Contact forces on a line: energy bounds for ABC with masses 3 : 4 : 6

Particles on a continuous line, at zero total momentum, have H = Σpᵢ²/2mᵢ − Σgᵢⱼ δ(xᵢ − xⱼ), with ħ = 1, masses m_A = 3, m_B = 4 and m_C = 6, and couplings g_AC = 1, g_BC = 4 and g_AB = 1, 2 or 5. Bound the bottom E of the spectrum of ABC, and test its stability.

Bounds given as decimals are rounded outwards (lower ones down, upper ones up), and decimal values of ε down. Percentages come from the printed numbers.

Pairs. If the kinetic energy is shared out as Σaᵢⱼpᵢⱼ², with pᵢⱼ conjugate to xᵢ − xⱼ, each attractive pair contributes at least −g²/4a. With μ the reduced mass, the naive a = 1/(4μ) drops the pairs' overall motion, and Hall and Post's a = (mᵢ + mⱼ)/(2μΣm) does not. Their optimized version also mixes spectators' momenta into each pᵢⱼ (particles are numbered alphabetically). Percentages are gaps to the best upper bound, relative to its size.
For g_AB = 1, the attractive pairs AB, AC and BC get a = (7/48, 1/8, 5/48) and E ≥ −12/7 − 2 − 192/5 = −1474/35 (83%), or a = (49/312, 9/52, 25/156) and E ≥ −78/49 − 13/9 − 624/25 ≥ −28.00 (22%). With p₁₂ = (p₁ − p₂)/2 − (13/33)p₃, p₁₃ = (p₁ − p₃)/2 − (27/64)p₂ and p₂₃ = (p₂ − p₃)/2 − (1/12)p₁, the shares can be a = (0.1229, 0.1159, 0.2062), rounded down, and E ≥ −23.59 (2.8%).
For g_AB = 2, the attractive pairs AB, AC and BC get a = (7/48, 1/8, 5/48) and E ≥ −48/7 − 2 − 192/5 = −1654/35 (74%), or a = (49/312, 9/52, 25/156) and E ≥ −312/49 − 13/9 − 624/25 ≥ −32.78 (21%). With p₁₂ = (p₁ − p₂)/2 − (35/108)p₃, p₁₃ = (p₁ − p₃)/2 − (18/53)p₂ and p₂₃ = (p₂ − p₃)/2 − (1/36)p₁, the shares can be a = (0.17471, 0.086597, 0.20069), rounded down, and E ≥ −28.55 (5.4%).
For g_AB = 5, the attractive pairs AB, AC and BC get a = (7/48, 1/8, 5/48) and E ≥ −300/7 − 2 − 192/5 = −2914/35 (71%), or a = (49/312, 9/52, 25/156) and E ≥ −1950/49 − 13/9 − 624/25 ≥ −66.21 (36%). With p₁₂ = (p₁ − p₂)/2 − (5/24)p₃, p₁₃ = (p₁ − p₃)/2 − (5/58)p₂ and p₂₃ = (p₂ − p₃)/2 + (5/38)p₁, the shares can be a = (0.24891, 0.054154, 0.17788), rounded down, and E ≥ −52.22 (7.3%).

Orderings. Cut space into the orderings of the particles, and split each contact's g into shares y and y′ for the two orderings that meet there. In one ordering, give the particles numbers u that step up by y from left to right. Completing the squares |∂ᵢΨ + 2mᵢuᵢΨ|², with Σmu shifted to 0, absorbs those shares and leaves the energy ε = −2[Σmu² − (Σmu)²/Σm], so E ≥ min ε. One choice is y = g/2. Another is Barta's, 2mᵢuᵢ = −∂ᵢ ln ψ for ψ = exp(−Σκᵢⱼ|xᵢ − xⱼ|) with κ = μg, and then ε is ψ's local energy. Mirror images are counted together.
For g_AB = 1, κ = 12/7 (AB), 2 (AC) and 48/5 (BC).
ordering | ε for y = g/2 | 2mu from ψ | its ε
ABC | −423/13 | −26/7, −276/35, 58/5 | −149/7
ACB | −27 | −26/7, −38/5, 396/35 | −809/35
BAC | −63/13 | −396/35, −2/7, 58/5 | −953/35
Halving is limited by ABC, where u = (0, 1/2, 5/2) and E ≥ −2[77/2 − 17²/13] = −423/13 (42%). Barta's choice is limited by BAC, and gives E ≥ −953/35 (19%).
For g_AB = 2, κ = 24/7 (AB), 2 (AC) and 48/5 (BC).
ordering | ε for y = g/2 | 2mu from ψ | its ε
ABC | −540/13 | −38/7, −216/35, 58/5 | −731/35
ACB | −27 | −38/7, −38/5, 456/35 | −1083/35
BAC | −141/13 | −456/35, 10/7, 58/5 | −1147/35
Halving is limited by ABC, where u = (0, 1, 3) and E ≥ −2[58 − 22²/13] = −540/13 (53%). Barta's choice is limited by BAC, and gives E ≥ −1147/35 (21%).
For g_AB = 5, κ = 60/7 (AB), 2 (AC) and 48/5 (BC).
ordering | ε for y = g/2 | 2mu from ψ | its ε
ABC | −1071/13 | −74/7, −36/35, 58/5 | −1049/35
ACB | −27 | −74/7, −38/5, 636/35 | −453/7
BAC | −591/13 | −636/35, 46/7, 58/5 | −2089/35
Halving is limited by ABC, where u = (0, 5/2, 9/2) and E ≥ −2[293/2 − 37²/13] = −1071/13 (69%). Barta's choice is limited by ACB, and gives E ≥ −453/7 (33%).

Best shares. Maximizing min ε, with y + y′ ≥ g at each contact, is a convex problem, whose solution is rounded here. The last column compares its multipliers with the orderings' probabilities in the best one-term trial state, each rounded so that they add up to 1. For g_AB = 1:
ordering | y | ε | probability
ABC | −0.265, 1.99 | −23.00 | 0.402 / 0.406
ACB | 0.078, 2.01 | −22.99 | 0.432 / 0.443
BAC | 1.265, 0.922 | −22.97 | 0.166 / 0.151
So E ≥ −23.00, and with six decimals in y, E ≥ −22.985 (0.12%, 0.05 s).
For g_AB = 2:
ordering | y | ε | probability
ABC | 0.29, 1.918 | −27.24 | 0.378 / 0.421
ACB | 0.346, 2.082 | −27.23 | 0.410 / 0.388
BAC | 1.71, 0.654 | −27.22 | 0.212 / 0.191
So E ≥ −27.24, and with six decimals in y, E ≥ −27.23 (0.48%, 0.01 s).
For g_AB = 5:
ordering | y | ε | probability
ABC | 2.01, 1.48 | −49.28 | 0.362 / 0.415
ACB | 1.01, 2.52 | −49.28 | 0.345 / 0.317
BAC | 2.99, −0.01 | −49.30 | 0.293 / 0.268
So E ≥ −49.30, and with six decimals in y, E ≥ −49.29 (1.3%, 0.02 s).

Upper bounds. The state exp(−Σ c × gap between neighbours) is continuous if each rate c depends only on the two groups that the gap separates, and an ordering then has weight Π1/c, as does its mirror image.
For g_AB = 1, ψ has c = 26/7 (A|BC), 396/35 (B|AC) and 58/5 (C|AB), and the weighted mean of its ε gives E ≤ −22.91. Rates (4.1, 11, 12) give −22.927, and a sum of six such terms gives −22.958 (0.3 s).
For g_AB = 2, ψ has c = 38/7 (A|BC), 456/35 (B|AC) and 58/5 (C|AB), and the weighted mean of its ε gives E ≤ −26.91. Rates (5.9, 13, 12) give −27.00, and a sum of six such terms gives −27.10 (0.8 s).
For g_AB = 5, ψ has c = 74/7 (A|BC), 636/35 (B|AC) and 58/5 (C|AB), and the weighted mean of its ε gives E ≤ −47.74. Rates (11, 17, 13) give −48.31, and a sum of six such terms gives −48.68 (1 s).

Result. The same method bounds the fragments, whose energies are the break-up thresholds. For g_AB = 1, −22.985 ≤ E ≤ −22.958. The thresholds obey E(BC) ≥ −96/5, E(AC) ≥ −1 and E(AB) ≥ −6/7, so ABC is stable by at least 3.7. For g_AB = 2, −27.23 ≤ E ≤ −27.10. The thresholds obey E(BC) ≥ −96/5, E(AB) ≥ −24/7 and E(AC) ≥ −1, so ABC is stable by at least 7.9. For g_AB = 5, −49.29 ≤ E ≤ −48.68. The thresholds obey E(AB) ≥ −150/7, E(BC) ≥ −96/5 and E(AC) ≥ −1, so ABC is stable by at least 27.